Moment hierarchy for the transverse-field Ising ferromagnet on a four-coordinated tetragonal net, J = (−1, −1, −1), h = 3

Spins 1/2 with Pauli matrices X, Y, Z sit on an infinite four-coordinated tetragonal net. Its 3D cell has four sites (A1 to A4), and A3(0,1,−1) is A3 shifted by (0,1,−1) cells. Each cell's eight bonds form three symmetry classes:
class 1, J₁ = −1: A1–A3(0,1,−1), A1–A4, A2–A3, A2–A4(0,−1,−1) (making chains)
class 2, J₂ = −1: A1–A2, A3–A4(1,−1,0) (making dimers)
class 3, J₃ = −1: A1–A2(1,0,0), A3–A4(1,0,0) (making dimers)
H = Σ J ZᵢZⱼ − h Σ Xᵢ counts each bond once, with h = 3. Bound the ground-state energy per site, e.

Bounds and proved ranges are rounded outwards (lower ends down, upper ends up), and a tiny safety margin can shift even round values. Gaps and percentages come from the printed numbers.

Let z₁, z₂, z₃ be the means of ⟨ZZ⟩ over each class and x that of ⟨X⟩ over the sites. Then e = −z₁ − 0.5 z₂ − 0.5 z₃ − 3x. Squares give a first bound. Products are symmetrized, so that anticommuting strings cancel, and a string outside H is bounded by ±1.
Call A1 site 0 and A4, A3(0,1,−1), A2, A2(1,0,0) sites 1 to 4, with T₁ = Z₀Z₁+Z₀Z₂, T₂ = Z₀Z₃, T₃ = Z₀Z₄ and T₄ = X₀. For V = −1.2 + 0.17 T₁ + 0.17 T₂ + 0.17 T₃ + T₄,
  0 ≤ V² = 1.44 − 0.408 T₁ − 0.408 T₂ − 0.408 T₃ − 2.4 T₄ + 0.0289 T₁² + 0.0578 T₁T₂ + 0.0578 T₁T₃ + 0.34 T₁T₄ + 0.0289 T₂² + 0.0578 T₂T₃ + 0.34 T₂T₄ + 0.0289 T₃² + 0.34 T₃T₄ + T₄².
On average T₁ = 2z₁, T₂ = z₂, T₃ = z₃, T₄ = x, T₁² ≤ 4, T₁T₂ ≤ 2, T₁T₃ ≤ 2, T₁T₄ = 0, T₂² = 1, T₂T₃ ≤ 1, T₂T₄ = 0, T₃² = 1, T₃T₄ = 0 and T₄² = 1, so −0.816 z₁ − 0.408 z₂ − 0.408 z₃ − 2.4 x ≥ −2.9024.
Multiplying by 1.225 gives e ≥ −3.55544 + R, with the remainder R = −0.0004 z₁ − 0.0002 z₂ − 0.0002 z₃ − 0.06 x. Since z₁ ≤ 1, z₂ ≤ 1, z₃ ≤ 1 and x ≤ 1, R ≥ −0.0608. So e ≥ −3.6163.

Any state bounds e from above. These repeat a unit along the given cell vectors, perhaps with commuting or disjoint gates on top, so that interval arithmetic can evaluate them on the infinite lattice.
optimized unit | repeated by | e ≤
four unentangled spins | (1,0,0) (0,1,0) (0,0,1) | −3.125 + 10⁻⁶
four spins with 8 commuting gates exp(−iθSᶻSᶻ), one a bond, in local axes | (1,0,0) (0,1,0) (0,0,1) | −3.1802
one 16-site cluster | (1,1,1) (1,1,−1) (1,−1,1) | −3.1559
one 16-site cluster joined by four 4-site gates | (1,1,1) (1,1,−1) (1,−1,1) | −3.1819

The matrix ⟨P†Q⟩ over any list of operators is positive semidefinite in every state. A ground state averaged over symmetries keeps its energy, so entries can be equated under translations and 4 point operations, and many vanish or coincide by spin symmetries and time reversal. Optimizing over the remaining entries, or moments, is a semidefinite program, whose dual certificate is verified in interval arithmetic. The list is centred on A1, with 1 included, and reach is the sum of an operator's sites' distances from the centre, in bonds. For example, with A1, A4, A2, A2(1,0,0) as sites 0 to 3, the matrix's real part includes
P \ Q | Z₀ | Z₁ | Z₂ | Z₃ | iY₀
Z₀ | 1 | z₁ | z₂ | z₃ | x
Z₁ | z₁ | 1 | ⟨Z₁Z₂⟩ | ⟨Z₁Z₃⟩ | 0
Z₂ | z₂ | ⟨Z₁Z₂⟩ | 1 | ⟨Z₂Z₃⟩ | 0
Z₃ | z₃ | ⟨Z₁Z₃⟩ | ⟨Z₂Z₃⟩ | 1 | 0
iY₀ | x | 0 | 0 | 0 | 1

rung | operators added (how many) | moments | e ≥ | relative gap to −3.1819 | uncertified z₁, z₂, z₃, x | seconds
1 | X, Y, Z to reach 1 (15); H's own bond strings to reach 1 (4) | 40 | −3.3287 | 4.6% | 0.44, 0.44, 0.44, 0.82 | <0.1
2 | X, Y, Z to reach 2 (51); H's own bond strings to reach 3 (16) | 420 | −3.2419 | 1.9% | 0.40, 0.40, 0.40, 0.81 | 0.1
3 | other Pauli strings on bonds to reach 1 (32) | 738 | −3.2234 | 1.3% | 0.36, 0.36, 0.36, 0.84 | 0.2
4 | X, Y, Z to reach 3 (150) | 2019 | −3.2052 | 0.73% | 0.35, 0.35, 0.35, 0.83 | 3
Three-spin products live on connected triples.

Starting from rung 3's −3.2234, each group of operators is either dropped or extended by one shell, and the extensions' gains were used to choose rung 4:
operators | e ≥ if dropped | next reach (how many) | moments | e ≥ if extended
X, Y, Z | −3.2977 | 3 (150) | 2019 | −3.2052
H's own bond strings | −3.2234 | 5 (52) | 1572 | −3.2234
other Pauli strings on bonds | −3.2419 | 3 (128) | 2680 | −3.2176
products of spins two steps apart | absent | 2 (162) | 2984 | −3.2171
three-spin products | absent | 2 (162) | 2252 | −3.2186
Dropping X, Y, Z costs most, 0.0743 or 179% of that rung's gap. Of the extensions that were run, that of X, Y, Z gains most, 0.0182 or 44% of that rung's gap.

Rung 4 raises the −3.6163 worked out above to −3.2052, with a separate certificate that isn't printed. So −3.2052 ≤ e ≤ −3.1819, which is 0.0569 to 0.0802 below the unentangled state's −3.125. Quantum Monte Carlo on 864 sites at temperature 1/10 gives an uncertified −3.1889 ± 0.0008, 70% of the way from the lower bound to the upper. Minimizing and maximizing a mean under rung 3 and e ≤ −3.1819 bounds it too.
symmetry-averaged mean | rung 4, uncertified | best trial state | proved range
z₁ | 0.351 | 0.349 | 0.141 to 0.568
z₂ | 0.351 | 0.340 | 0.111 to 0.578
z₃ | 0.351 | 0.351 | not run
x | 0.834 | 0.829 | 0.685 to 0.955
ZZ on A1–A3 (2 steps) | 0.273 | not run | 0.000 to 0.545
ZZ on A1–A1(1,0,0) (2 steps) | 0.272 | not run | 0.000 to 0.546
ZZ on A1–A3(0,0,−1) (3 steps) | 0.261 | not run | −0.053 to 0.560
ZZ on A1–A2(1,1,0) (3 steps) | 0.258 | not run | not run
ZZ on A1–A3(0,1,0) (4 steps) | 0.266 | not run | not run

At other values of h, rung 3 and a state with commuting gates, its repeating unit and angles chosen afresh for each row, give these bounds, beside the rung's uncertified means:
h | e ≥ | e ≤ | relative gap | z₁ | z₂ | z₃ | x | ZZ on A1–A3
0 | −2.0001 | −1.9999 | 0.010% | 1.00 | 1.00 | 1.00 | 0.00 | 1.00
1 | −2.1278 | −2.1256 | 0.10% | 0.93 | 0.93 | 0.93 | 0.26 | 0.93
2 | −2.5289 | −2.5104 | 0.74% | 0.72 | 0.72 | 0.72 | 0.55 | 0.70
4 | −4.1365 | −4.1204 | 0.39% | 0.16 | 0.16 | 0.16 | 0.95 | 0.07
5 | −5.1042 | −5.0976 | 0.13% | 0.11 | 0.11 | 0.11 | 0.98 | 0.03
7 | −7.0726 | −7.0705 | 0.030% | 0.07 | 0.07 | 0.07 | 0.99 | 0.01